Moment bounds for a ligand-bridged ring of ions of spin 1, 1/2 and 1/2

The cluster has seven orbitals and 10 electrons, with model parameters in eV:
- ion A: orbitals d₁ and d₂ at ε = −3.4; U = 4, J = 0.8
- ligands L, M and P: orbital p at ε = −3; U = 3
- ions B and C: orbital d₁ at ε = −1; U = 4
Each atom has Σ εᵢnᵢ + U Σ nᵢ↑nᵢ↓, plus Kanamori's (U − 5J/2)nᵢnⱼ − 2J Sᵢ·Sⱼ + J(c†ᵢ↑c†ᵢ↓cⱼ↓cⱼ↑ + h.c.) for each pair of its orbitals. The hopping −t Σσ (c†ᵢσ cⱼσ + h.c.) has t = 1 for A(d₁)–L(p), B(d₁)–L(p), B(d₁)–M(p), C(d₁)–M(p), C(d₁)–P(p) and A(d₁)–P(p); t = −0.5 for L(p)–M(p), M(p)–P(p) and P(p)–L(p).

E(S) is this finite model's lowest energy with total spin S, measured from −16.2 eV, the rounded minimum without hopping. Do high-degree operators on single atoms or bilinears between atoms give the better lower bound?

Bounds are rounded outwards (lower ones down, upper ones up). Gaps and percentages come from the printed numbers, and those marked ≤ are rounded up.

Writing n(s) for n electrons with spin s, the interacting atoms have these lowest energies at and near their fillings:
- A: 1(1/2) at −3.4; 2(0) at −3.6; 2(1) at −5.2; 3(1/2) at −2.2
- L, M and P: 0(0) at 0; 1(1/2) at −3; 2(0) at −3
- B and C: 0(0) at 0; 1(1/2) at −1; 2(0) at 2

Without hopping, a lowest state has 2(1) on A, 2(0) on L, 1(1/2) on B, 2(0) on M, 1(1/2) on C and 2(0) on P, at −5.2 − 3 − 1 − 3 − 1 − 3. With it, numerical eigenvectors give E(0) ≤ −2.08310, E(1) ≤ −2.08758 and E(2) ≤ −1.76719. For certified lower bounds we minimize ⟨H⟩ over symmetric moments that make ⟨X†Y⟩ positive semidefinite for X and Y in one list for the whole cluster, in a state annihilated by Σnᵢ − 10, by the total Sᶻ − S and S⁺, and by operators that lead to an impossible sector. The list always has 1, c, c† and the bilinears within each atom.

One route adds the bilinears between atoms, which gives the D, Q and G conditions. The other makes each interacting atom's density matrix positive, and adds the spin-½ parts of its cubic operators c†cc and quintic ones c†c†ccc, with adjoints, in which just one orbital, a hopping one, appears an odd number of times. For example, with A's orbitals numbered in order, the commutator of c₁↑ with that atom's energy is −3.4c₁↑ + 4n₁↓c₁↑ + 1.6n₂↑c₁↑ + 2.4n₂↓c₁↑ − 0.8S⁻₂c₁↓ + 0.8c†₁↓c₂↓c₂↑. Spin dressing adds Sᶻc↑ + S⁻c↓, with an ion's spin and another atom's hopping electron.

constraints | moments for each S | seconds | E(0) ≥ | E(1) ≥ | E(2) ≥ | gap/|E(1)|
atomic density matrices | 61, 114, 114 | 0.2 | −2.924 | −2.924 | −1.76720 | 40%
those + cubic | 104, 200, 200 | 0.3 | −2.397 | −2.286 | −1.76720 | 9.5%
those + cubic + quintic | 128, 248, 248 | 0.5 | −2.361 | −2.271 | −1.76720 | 8.8%
DQG | 245, 595, 595 | 1.7 | −2.0988 | −2.08843 | −1.76720 | 0.041%
DQG + atomic density matrices | 248, 600, 600 | 3.1 | −2.0986 | −2.08843 | −1.76720 | 0.041%
both routes | 290, 684, 684 | 3.4 | −2.0916 | −2.08768 | −1.76720 | ≤0.01%
both + spin dressing | 409, 943, 943 | 9.8 | −2.0884 | −2.08768 | −1.76720 | ≤0.01%

For the triplet, which hopping takes down to −2.09 eV, the atomic route leaves 216 times the gap that DQG does. The trial states put the singlet 4.48 meV above the triplet, but the best bracket on E(0) is 5.3 meV wide, so the table doesn't prove that order. These are some uncertified optimal moments for S = 1, each rounded on its own, where a hop is Σσ (c†c + h.c.).

mean of | first row | with cubic | DQG | last row | trial state, symmetrized
electrons in A(d₁) | 1.000 | 1.120 | 1.133 | 1.133 | 1.133
electrons in A(d₂) | 1.737 | 1.230 | 1.001 | 1.000 | 1.000
electrons in L(p) | 1.754 | 1.791 | 1.829 | 1.829 | 1.830
electrons in B(d₁) | 1.000 | 1.145 | 1.216 | 1.216 | 1.216
electrons in M(p) | 1.754 | 1.779 | 1.776 | 1.776 | 1.776
spin squared on A | 1.079 | 1.525 | 1.810 | 1.811 | 1.811
spin squared on B | 0.750 | 0.626 | 0.570 | 0.570 | 0.570
hop A(d₁)–L(p) | 0.766 | 0.629 | 0.520 | 0.519 | 0.519
hop L(p)–B(d₁) | 0.766 | 0.636 | 0.529 | 0.529 | 0.529
hop L(p)–M(p) | −0.360 | −0.309 | −0.292 | −0.292 | −0.292
hop L(p)–P(p) | −0.360 | −0.306 | −0.301 | −0.300 | −0.300
spin product of A and B | −0.063 | −0.113 | 0.020 | 0.020 | 0.020

Scaling every hopping changes the comparison as follows, leaving out S = 2 (within 1 meV throughout).

S | factor | E(S) ≤ | with cubic | gap | DQG | gap
0 | 0.25 | −0.12937 | −0.1314 | 1.6% | −0.12945 | 0.062%
0 | 0.5 | −0.5275 | −0.5587 | 5.9% | −0.5289 | 0.27%
0 | 2 | −6.9118 | −7.877 | 14% | −6.9589 | 0.68%
0 | 4 | −19.3338 | −20.570 | 6.4% | −19.3513 | 0.091%
1 | 0.25 | −0.12941 | −0.1310 | 1.2% | −0.12942 | ≤0.01%
1 | 0.5 | −0.52819 | −0.5520 | 4.5% | −0.52823 | ≤0.01%
1 | 2 | −7.0138 | −7.394 | 5.4% | −7.0154 | 0.023%
1 | 4 | −19.61124 | −19.741 | 0.66% | −19.61126 | ≤0.01%